A two-electron GaAs quantum dot in a magnetic field

Two electrons move in a continuous plane with ħω₀ = 10 meV of parabolic confinement and a perpendicular field of 3 T. GaAs is modelled by one band with m* = 0.067, dielectric constant 12.4 and |g*| = 0.44, taking 1 hartree = 27211.4 meV and μ_B = 0.057884 meV/T as exact. Is the ground state a singlet or a triplet?

Bounds on ε, on energies and on the fields at which levels change order are rounded outwards (lower ones down, upper ones up). Percentages come from the printed bounds.

In meV, ½ħω_c = 0.057884 × 3/0.067 = 2.591821, ħω = √(10² + 2.591821²) = 10.33042, and the effective hartree is 27211.4 × 0.067/12.4² = 11.85720. So the relative motion is p² + r²/4 + λ/r with λ = √(11.85720/10.33042) = 1.071352. If λ/r raises its lowest level of angular momentum m by ε, the energy is 10.33042(2 + m + ε) − 2.591821m, less 0.44 × 0.057884 × 3 = 0.0764069 for the triplets of odd m. Only m ≥ 0 can win.

In the free state, Bazley gives ε ≥ min(λ/⟨r⟩, 2), and first order ε ≤ λ⟨r⟩/(2m + 1). The tangent 1/r ≥ 3/2a − r²/2a³ leaves an oscillator.
m | ⟨r⟩ | Bazley | a | tangent | first order
0 | √(π/2) | 0.854 | 1.7 | 0.9453 + 1(√0.5639 − 1), so 0.696 | 1.343
1 | (3/2)√(π/2) | 0.569 | 2.1 | 0.7653 + 2(√0.7686 − 1), so 0.518 | 0.672
2 | (15/8)√(π/2) | 0.455 | 2.5 | 0.6428 + 3(√0.8629 − 1), so 0.429 | 0.504

Now let f be that state times n powers of r. Rayleigh–Ritz gives upper bounds, and the inner projection λ/r ≥ λ|g⟩⟨g|r|g⟩⁻¹⟨g|, on the functions g = (free Hamiltonian − energy)f, gives lower ones.
m | at λ = 0 | simple bounds | n = 8
0 | 20.661 | [29.483, 34.535] | [31.58791, 31.58792]
1 | 28.323 | [34.201, 35.266] | [34.90301, 34.90302]
2 | 36.138 | [40.838, 41.345] | [41.21316, 41.21317]
The tangent at a = 2.9 puts m = 3 above 47.667 even with the Zeeman term, and rises by about 7.3 for each further m. So the ground state is the m = 0 singlet, with the m = 1 triplet 3.31509 to 3.31511 meV higher. Of the listed m, the simple bounds would leave m = 0 and 1 open.

The first five m have these energies at other fields, where a higher m may lie lower.
B (T) | ħω | λ | m = 0 | m = 1 | m = 2 | m = 3 | m = 4
0 | √(100 + 0²) = 10.00 | 1.089 | [30.717, 30.718] | [36.468, 36.469] | [44.991, 44.992] | [54.201, 54.202] | [63.693, 63.694]
0.75 | √(100 + 0.6480²) = 10.02 | 1.088 | [30.773, 30.774] | [35.871, 35.872] | [43.784, 43.785] | [52.347, 52.348] | [61.231, 61.232]
1.5 | √(100 + 1.2959²) = 10.084 | 1.084 | [30.938, 30.939] | [35.413, 35.414] | [42.755, 42.756] | [50.710, 50.711] | [59.027, 59.028]
4.5 | √(100 + 3.888²) = 10.73 | 1.051 | [32.633, 32.634] | [34.897, 34.898] | [40.315, 40.316] | [46.221, 46.222] | [52.650, 52.651]
6 | √(100 + 5.184²) = 11.26 | 1.026 | [34.029, 34.030] | [35.339, 35.340] | [39.992, 39.993] | [45.076, 45.077] | [50.769, 50.770]
9 | √(100 + 7.7755²) = 12.667 | 0.9675 | [37.662, 37.663] | [37.318, 37.319] | [40.750, 40.751] | [44.516, 44.517] | [49.062, 49.063]

These selected pairs of levels provably change order:
m | n | between (T) | width/upper end | time
0 and 1 | 2 | 8.305 and 8.333 | 0.34% | 0.28 s
0 and 1 | 3 | 8.3273 and 8.3285 | 0.014% | 0.30 s
0 and 1 | 4 | 8.32826 and 8.32834 | 0.00096% | 0.28 s
0 and 1 | 6 | 8.32832 and 8.32833 | 0.00012% | 0.27 s
1 and 3 | 8 | 28.70033 and 28.70034 | 3.5×10⁻⁵% | 0.31 s
1 and 2 | 8 | 30.30306 and 30.30307 | 3.3×10⁻⁵% | 0.34 s